Weighted clusters for a compass-type model on a planar tiling (4³; 4⁴; 4⁸), K = (0.6, 1, 0.5)

Spins 1/2 with Pauli matrices σ = (X, Y, Z) sit on an infinite planar tiling with the polygons (4³; 4⁴; 4⁸) around its vertices. Its 2D cell has six sites (A, B, C1 to C4), and C4(0,1) is C4 shifted by (0,1) cells. Each cell's twelve bonds form three symmetry classes:
class 1, K₁ = 0.6: x-bonds A–C1, A–C2, A–C3, A–C4(0,1) (making four-arm stars)
class 2, K₂ = 1: y-bonds A–C1(1,0), A–C3(−1,0); z-bonds A–C2(0,1), A–C4 (making four-arm stars)
class 3, K₃ = 0.5: y-bonds B–C2(−1,0), B–C4; z-bonds B–C1, B–C3(−1,−1) (making four-arm stars)
H = Σ K σᵞᵢσᵞⱼ counts each bond once. Here γ is the bond's own axis. Bound the ground-state energy per site, e.

Bounds are rounded outwards (lower ones down, upper ones up). Gaps and percentages come from the printed numbers.

Let k₁, k₂, k₃ be the means of ⟨σᵞσᵞ⟩ over each class. Then e = 0.4 k₁ + (2/3)k₂ + (1/3)k₃. A symmetry that permutes the bonds' axes permutes X, Y and Z with them, by a rotation that includes time reversal if the permutation is odd. A site's half of its bonds splits by axis into anticommuting sums, with norms (1.2, 1, 1) at A, (0.5, 0.5) at B and (0.3, 0.5, 0.25) at C1. Their squares add, so e ≥ −(1/6)√(1.2² + 1² + 1²) − (1/6)√(0.5² + 0.5²) − (2/3)√(0.3² + 0.5² + 0.25²) ≥ −0.8500.

Any state bounds e from above. These repeat a unit along the given cell vectors, perhaps with commuting or disjoint gates on top, so that interval arithmetic can evaluate them on the infinite lattice.
optimized unit | repeated by | e ≤
six unentangled spins | (1,0) (0,1) | −0.5270
six spins with 12 commuting gates exp(−iθSᶻSᶻ), one a bond, in local axes | (1,0) (0,1) | −0.6211
one 12-site cluster | (1,1) (1,−1) | −0.5954
two 12-site clusters joined by four 4-site and one 3-site gate | (2,0) (0,2) | −0.6263

For Anderson's cluster bound, spread one cell's total couplings, 2.4 for k₁, 4 for k₂ and 2 for k₃, over the matching terms in a cluster, to make an operator W. Averaged over its symmetry copies, ⟨W⟩ = 6e in the ground state, so e ≥ λ/6 for its lowest eigenvalue λ. The weights can be tuned, and other terms added with weights that cancel over equivalent places, since neither changes that average. These are five of 35 clusters tried with tuned weights, each the best trade-off of bound and simplicity in its size range, except IV, picked as a weaker contrast:
I, C1 with its three neighbours and two further sites: C1, B, A(−1,0), A, C3(−1,0), C2(−1,1)
II, a square with four of its ten neighbours: A, C1, B, C4, C2, A(0,−1), C3(−1,0), A(−1,0)
III, a square with seven of its ten neighbours: A, C1, B, C4, C2, A(0,−1), C3(−1,−1), C3(−1,0), A(−1,0), C2(−1,0), C2(0,1)
IV, a class-3 bond with its five neighbours and four further sites: B, C2(−1,0), C3(−1,−1), A(−1,−1), C1, A(−1,0), C4, A(0,−1), C1(0,−1), A, C3(−1,0)
V, B with its four neighbours and eight further sites: B, C1, C4, C2(−1,0), C3(−1,−1), A, A(−1,0), A(0,−1), A(−1,−1), C2, C1(0,−1), C3(−1,0), C4(−1,0)

The table has certified lower bounds on e, with the number of free weights in brackets. The gap is from a row's best bound to the best trial state's energy, relative to that energy's magnitude, 0.6263.
cluster | sites | bonds by class | equal weights | tuned weights | added pair terms | added four-site terms | gap | seconds
I | 6 | 2+3+1 | −0.9052 | −0.8125 (3) | −0.8125 (12) | −0.8125 (18) | 30% | 0.2
II | 8 | 4+4+2 | −0.8578 | −0.7825 (7) | −0.7825 (36) | not run | 25% | 0.6
III | 11 | 5+6+4 | −0.8036 | −0.7420 (12) | −0.7418 (93) | not run | 18% | 12
IV | 11 | 6+6+4 | −0.8017 | −0.7763 (5) | −0.7763 (36) | not run | 24% | 2
V | 13 | 8+8+4 | −0.7509 | −0.7414 (2) | −0.7414 (6) | not run | 18% | 13
On V, tuned weights close 7.6% of the gap from −0.7509 and added pair terms none.

Number the sites of III from 1 to 11. Each row's terms share its weight evenly.
for | terms | equal weight | mean in a ground state of that W | tuned weight
k₁ | 1–2 | 0.48 | −0.295 | 1.1
k₁ | 1–5 | 0.48 | −0.320 | 0.73
k₁ | 4–6 | 0.48 | −0.331 | 0.55
k₁ | 8–9 | 0.48 | −0.812 | 0
k₁ | 9–10 | 0.48 | −0.794 | 0.02
k₂ | 1–4 | 2/3 | −0.736 | 1.34
k₂ | 1–8 | 2/3 | −0.363 | 1.3
k₂ | 1–11 | 2/3 | −0.820 | 0.73
k₂ | 2–9 | 2/3 | −0.476 | 0.44
k₂ | 5–6 | 2/3 | −0.746 | 0.1
k₂ | 6–7 | 2/3 | −0.535 | 0.09
k₃ | 2–3 | 0.5 | −0.713 | 0.75
k₃ | 3–4 | 0.5 | −0.404 | 0.89
k₃ | 3–7 | 0.5 | −0.713 | 0.19
k₃ | 3–10 | 0.5 | −0.461 | 0.17
Equal weights let k₂ be −0.820 on 1–11 but −0.363 on the equivalent 1–8. Tuning gives these two terms the weights 0.73 and 1.3, and both means become −0.542 in a mixture of the tuned W's lowest states. With these rounded weights, interval Cholesky factorization proves W ≥ −4.4525, so e ≥ −0.7421. The table's −0.7420 comes from a separate certificate, with the weights tuned to seven decimals.

The best lower bound is the table's entry for V with tuned weights, whose certificate isn't printed. So −0.7414 ≤ e ≤ −0.6263, which is 0.0993 to 0.2144 below the unentangled state's −0.5270. Diagonalizing 12 sites with periods (1,1) (1,−1) gives an uncertified −0.6489.
uncertified mean | optimum of cluster V | best trial state | difference × coefficient in e
k₁ | −0.4386 | −0.1953 | 0.0973
k₂ | −0.5692 | −0.5749 | −0.0038
k₃ | −0.5593 | −0.4948 | 0.0215
The last column adds up to 0.1150, which differs from cluster V's gap of 0.1151 owing to rounding.

Retuning cluster III, without added terms, at other values of K₁ gives these bounds, beside its uncertified means:
K₁ | e ≥ | k₁ | k₂ | k₃
0 | −0.6443 | 0.00 | −0.67 | −0.59
0.2 | −0.6564 | −0.17 | −0.65 | −0.59
0.4 | −0.6888 | −0.32 | −0.61 | −0.59
0.8 | −0.8132 | −0.59 | −0.47 | −0.56
1 | −0.8977 | −0.68 | −0.41 | −0.53
1.4 | −1.0967 | −0.81 | −0.29 | −0.44
Used as a trial state at another K₁, the original ground state has energy e + ((2/3)k₁)(K₁ − 0.6), which can't be below that row's bound. Since e ≤ −0.6263, K₁ = 1.4 gives k₁ ≥ (−1.0967 + 0.6263)/(8/15) ≥ −0.882 and K₁ = 0 gives k₁ ≤ (−0.6443 + 0.6263)/(−0.4) ≤ 0.045.